A sum of squares for a compass model on a graph of five sites and seven bonds

Each site has a spin ½ with Pauli matrices X, Y, Z, and a string is a product of these. Enclose the lowest eigenvalue E₀ of
  (a) H = Z₁Z₂ + X₁X₃ + 2Z₂Z₃ + X₂X₄ + Y₂Y₅ + Y₃Y₄ + X₃X₅
  (b) H = −X₁X₂ − Z₁Z₃ − 2Y₂Y₃ − 2Z₂Z₄ − Z₂Z₅ − 2X₃X₄ − X₃X₅

Bounds are rounded outwards (lower ones down, upper ones up). Unless stated otherwise, percentages come from the rounded numbers as printed.

(a) Giving each term its own lowest eigenvalue, E₀ ≥ −8. The aim is to write the energy as a constant plus squares A†A, whose means cannot be negative. In A†A, two strings with real coefficients leave a cross term only if they commute, and a relative factor i reverses that. Take
  A₁ = 2X₂X₄ − iX₁Z₂Y₃ + 2X₁X₅
    A₁†A₁ = 9 − 4X₁Y₂Y₃X₄ + 8X₁X₂X₄X₅
  A₂ = 10 + 4X₁X₃ + 8Z₂Z₃ + 4Y₃Y₄ + 4X₃X₅ + iY₂Z₃X₄
    A₂†A₂ = 213 + 80X₁X₃ + 160Z₂Z₃ + 80Y₃Y₄ + 80X₃X₅ + 32X₁X₅ + 8X₁Y₂Y₃X₄ + 16X₂X₄ + 8Y₂Y₃X₄X₅
  A₃ = 8 + 5Z₁Z₂ + 4X₂X₄ + 5Y₂Y₅ − iZ₂Y₃X₅ − 2X₁X₅
    A₃†A₃ = 135 + 80Z₁Z₂ + 64X₂X₄ + 80Y₂Y₅ − 32X₁X₅ − 8Y₂Y₃X₄X₅ − 16X₁X₂X₄X₅
Let W = 2A₁†A₁ + A₂†A₂ + A₃†A₃, and compare it with the energy term by term:
operator | coefficient in W | in 80H
Z₁Z₂ | 80 | 80
X₁X₃ | 80 | 80
Z₂Z₃ | 160 | 160
X₂X₄ | 16 + 64 = 80 | 80
Y₂Y₅ | 80 | 80
Y₃Y₄ | 80 | 80
X₃X₅ | 80 | 80
X₁Y₂Y₃X₄ | 2·(−4) + 8 = 0 | 0
X₁X₂X₄X₅ | 2·8 − 16 = 0 | 0
X₁X₅ | 32 − 32 = 0 | 0
Y₂Y₃X₄X₅ | 8 − 8 = 0 | 0
1 | 2·9 + 213 + 135 = 366 | 0
So 80H = W − 366. As ⟨W⟩ ≥ 0, E₀ ≥ −4.575.

For an upper bound, take these blocks side by side (unnormalized, with Z = 1 on ↑):
  |↑↑↑⟩ − |↑↑↓⟩ − 3|↑↓↑⟩ + |↑↓↓⟩ + |↓↑↑⟩ − 3|↓↑↓⟩ − |↓↓↑⟩ + |↓↓↓⟩ on sites 1, 2 and 3, with ⟨X₂⟩ = ⟨X₃⟩ = ⟨X₁X₃⟩ = ⟨Z₁Z₂⟩ = ⟨Z₂Z₃⟩ = −2/3, ⟨Y₂⟩ = ⟨Y₃⟩ = 0
  |↑⟩ + |↓⟩ on site 4, with ⟨X₄⟩ = 1, ⟨Y₄⟩ = 0
  |↑⟩ + |↓⟩ on site 5, with ⟨X₅⟩ = 1, ⟨Y₅⟩ = 0
A term's mean is the product of its parts' means in the blocks. This gives ⟨H⟩ = −2/3 − 2/3 + 2·(−2/3) − 2/3 − 2/3 = −4.

Hence −4.575 ≤ E₀ ≤ −4, a gap of 14% of the trial energy's depth below the spectrum's mean (at 0). Numerically (uncertified) E₀ ≈ −4.3734, so the upper bound has 65% of the slack. Of the unrounded lower bound's slack in the ground state, in shares rounded to add up, the squares in turn hold 30%, 38%, 32%.

(b) Term by term, E₀ ≥ −10. Take
  A₁ = 12 − 3Z₁Z₃ − 4Y₂Y₃ − 6Z₂Z₄ − 6X₃X₄ + iX₁Y₂Z₄
    A₁†A₁ = 242 − 72Z₁Z₃ − 96Y₂Y₃ − 144Z₂Z₄ − 144X₃X₄ + 36Z₁Z₂Z₃Z₄ + 6Y₁Y₂Z₃Z₄ − 12X₁X₂ − 12X₁Y₂X₃Y₄
  A₂ = 6 − 2X₁X₂ − 2Y₂Y₃ − 3Z₂Z₅ − 3X₃X₅ − iZ₂X₃Y₄
    A₂†A₂ = 63 − 24X₁X₂ − 24Y₂Y₃ − 36Z₂Z₅ − 36X₃X₅ + 12X₁X₂X₃X₅ + 4X₁Y₂X₃Y₄
  A₃ = Z₂Z₄ + 3iY₁X₂Z₃ − 3iX₁Y₂Z₄ − 2iZ₁Y₃X₅
    A₃†A₃ = 23 − 6Y₁Y₂Z₃Z₄ − 6X₁X₂ − 18Z₁Z₂Z₃Z₄ − 12X₁X₂X₃X₅
Let W = A₁†A₁ + 2A₂†A₂ + 2A₃†A₃:
operator | in W | in 72H
X₁X₂ | −12 + 2·(−24) + 2·(−6) = −72 | −72
Z₁Z₃ | −72 | −72
Y₂Y₃ | −96 + 2·(−24) = −144 | −144
Z₂Z₄ | −144 | −144
Z₂Z₅ | 2·(−36) = −72 | −72
X₃X₄ | −144 | −144
X₃X₅ | 2·(−36) = −72 | −72
Z₁Z₂Z₃Z₄ | 36 + 2·(−18) = 0 | 0
Y₁Y₂Z₃Z₄ | 6 + 2·(−6) = −6 | 0
X₁Y₂X₃Y₄ | −12 + 2·4 = −4 | 0
X₁X₂X₃X₅ | 2·12 + 2·(−12) = 0 | 0
1 | 242 + 2·63 + 2·23 = 414 | 0
So 72H = W − 414 + 6Y₁Y₂Z₃Z₄ + 4X₁Y₂X₃Y₄. As ⟨W⟩ ≥ 0 and no string's mean exceeds 1 in size, E₀ ≥ (−414 − 6 − 4)/72 = −53/9 ≥ −5.8889.

For an upper bound, start from the uniform mixture with X₁X₂ = X₃X₄ = X₃X₅ = 1. With c = cos θ and s = sin θ, U = exp(iθG/2) has U†PU = cP + i·sPG if P anticommutes with G. Apply U in turn for
  G = X₁Y₂Z₄, c₁ = 4/5, s₁ = 3/5
  G = Y₂Z₃X₅, c₂ = 12/13, s₂ = −5/13
  G = Z₂X₃Y₅, c₃ = 15/17, s₃ = 8/17
  G = Z₁Y₃X₅, c₄ = 40/41, s₄ = 9/41
Only products of the fixed strings have nonzero means in the starting state, so ⟨X₁X₂⟩ = c₁c₂c₃c₄ = 5760/9061, ⟨Z₁Z₃⟩ = c₂c₃s₄ = 1620/9061, ⟨Y₂Y₃⟩ = −s₂ = 5/13, ⟨Z₂Z₄⟩ = s₁c₂ = 36/65, ⟨Z₂Z₅⟩ = c₂s₃c₄ = 3840/9061, ⟨X₃X₄⟩ = c₁c₂c₄ = 384/533, ⟨X₃X₅⟩ = c₂c₃c₄ = 7200/9061. This gives ⟨H⟩ = −5760/9061 − 1620/9061 − 2·(5/13) − 2·(36/65) − 3840/9061 − 2·(384/533) − 7200/9061 ≤ −5.3507.

Hence −5.8889 ≤ E₀ ≤ −5.3507, a gap of 10% of the trial energy's depth below the spectrum's mean (at 0). Numerically E₀ ≈ −5.5645, so the lower bound has 60% of the slack. The squares hold 21%, 28%, 21%, and the leftover terms 30%.